How much frustration a ferromagnet on an eight-coordinated trigonal net survives, J = (J₁, −1)

Spins 1/2 sit on an infinite eight-coordinated trigonal net. Its 3D cell has three sites (A1 to A3), and A2(0,1,0) is A2 shifted by (0,1,0) cells. Each cell's twelve bonds form two symmetry classes:
class 1, J₁ > 0: A1–A2(0,1,0), A1–A2(1,−1,−1), A1–A3(1,0,0), A1–A3(−1,1,−1), A2–A3(−1,0,−1), A2–A3(0,1,1) (making sheets)
class 2, J₂ = −1: A1–A2, A1–A2(1,0,−1), A1–A3, A1–A3(0,1,−1), A2–A3(−1,0,0), A2–A3(0,1,0) (making a connected net)
H = Σ J Sᵢ·Sⱼ counts each bond once, with ħ = 1. Bound J₁*, the largest J₁ at which the fully polarized state is a ground state.

Bounds are rounded outwards (lower ones down, upper ones up). Gaps come from the printed bounds.

Let p₁, p₂ average the singlet projector Π = 1/4 − S·S by class. A cell's energy exceeds the polarized state's by −6J₁p₁ + 6p₂. Three spins obey aΠ₁₂ + bΠ₂₃ ≥ Π₁₃/(1/a + 1/b) for a, b > 0, like conductances in series. The path A1–A3(0,1,−1)–A2(1,1,−1)–A1(0,1,0)–A2(0,1,0) spans a class-1 bond. Sharing each ferromagnetic coupling among that path's symmetry copies gives 1/4 to each of its four class-2 bonds. So J₁* ≥ 1/(4 × 4) = 1/16.

To test magnons of long wavelength, tilt the spins by small angles proportional to u = 0, 1, 0 on A1, A2, A3, growing by 0, 2 and 2 per cell along the axes. A bond's Π is then proportional to (Δu)², and by class Σ(Δu)² is 4 × 3² = 36 and 4 × 1² = 4. So J₁* ≤ 4/36 = 1/9 < 0.112.

A search for compact bound states of two, three or four magnons found none that beats one magnon.

Spread the coefficients of −6J₁p₁ + 6p₂ over a cluster to make an operator W, perhaps with added terms whose weights cancel over equivalent places. If W ≥ 0, then summing its symmetry copies shows that no state lies below the polarized one, so J₁* ≥ J₁. Here are four of 12 clusters tried with tuned weights, each the best trade-off of bound and simplicity in its size range:
I, a class-1 bond with two of its 13 neighbours and one further site: A1, A2(0,1,0), A2, A1(0,1,0), A3(0,1,0)
II, A1 with four of its eight neighbours and four further sites: A1, A2, A3, A2(1,0,−1), A3(0,1,−1), A2(1,0,0), A2(0,0,−1), A3(0,1,0), A3(0,0,−1)
III, A1 with four of its eight neighbours and six further sites: A1, A2, A3, A2(1,0,−1), A3(0,1,−1), A2(1,0,0), A2(0,0,−1), A3(0,1,0), A3(0,0,−1), A1(0,0,1), A1(0,0,−1)
IV, a class-1 triangle with six of its 18 neighbours and three further sites: A1, A2(0,1,0), A3(−1,1,−1), A2, A1(−1,0,0), A1(0,1,0), A2(0,1,−1), A3(−1,1,0), A3(0,1,−1), A2(0,0,−1), A3(0,1,0), A1(−1,1,0)
The table has the best J₁ at which a search by Newton's method certified each, to 0.001, with the number of free weights in brackets.
cluster | sites | equal weights | tuned weights | added pair terms | added four-site terms | gap relative to 0.112 | seconds
I | 5 | 0.062 | 0.062 (1) | none free | none free | 45% | <0.1
II | 9 | 0.062 | 0.062 (1) | 0.077 (3) | 0.077 (4) | 31% | 0.4
III | 11 | 0.041 | 0.062 (2) | 0.081 (6) | 0.083 (23) | 26% | 4
IV | 12 | 0.070 | none free | 0.111 (1) | not run | 0.89% | 0.5

At J₁ = 0.07, number the sites of IV from 1 to 12 and share out these weights evenly:
Π, class 1, total −0.42: −0.42 over 1–2, 1–3, 2–3, 10–11, 10–12, 11–12
Π, class 2, total 6: 6 over 1–4, 1–9, 2–6, 2–8, 3–5, 3–7, 4–11, 5–10, 6–11, 7–12, 8–12, 9–10
Interval Cholesky factorization proves W ≥ 0.0019 outside the polarized multiplet, where it vanishes, so J₁* ≥ 0.07.

The best lower bound is the table's entry for IV with added pair terms, whose certificate isn't printed. So 0.111 ≤ J₁* ≤ 0.112. The two sides are only 0.001 apart.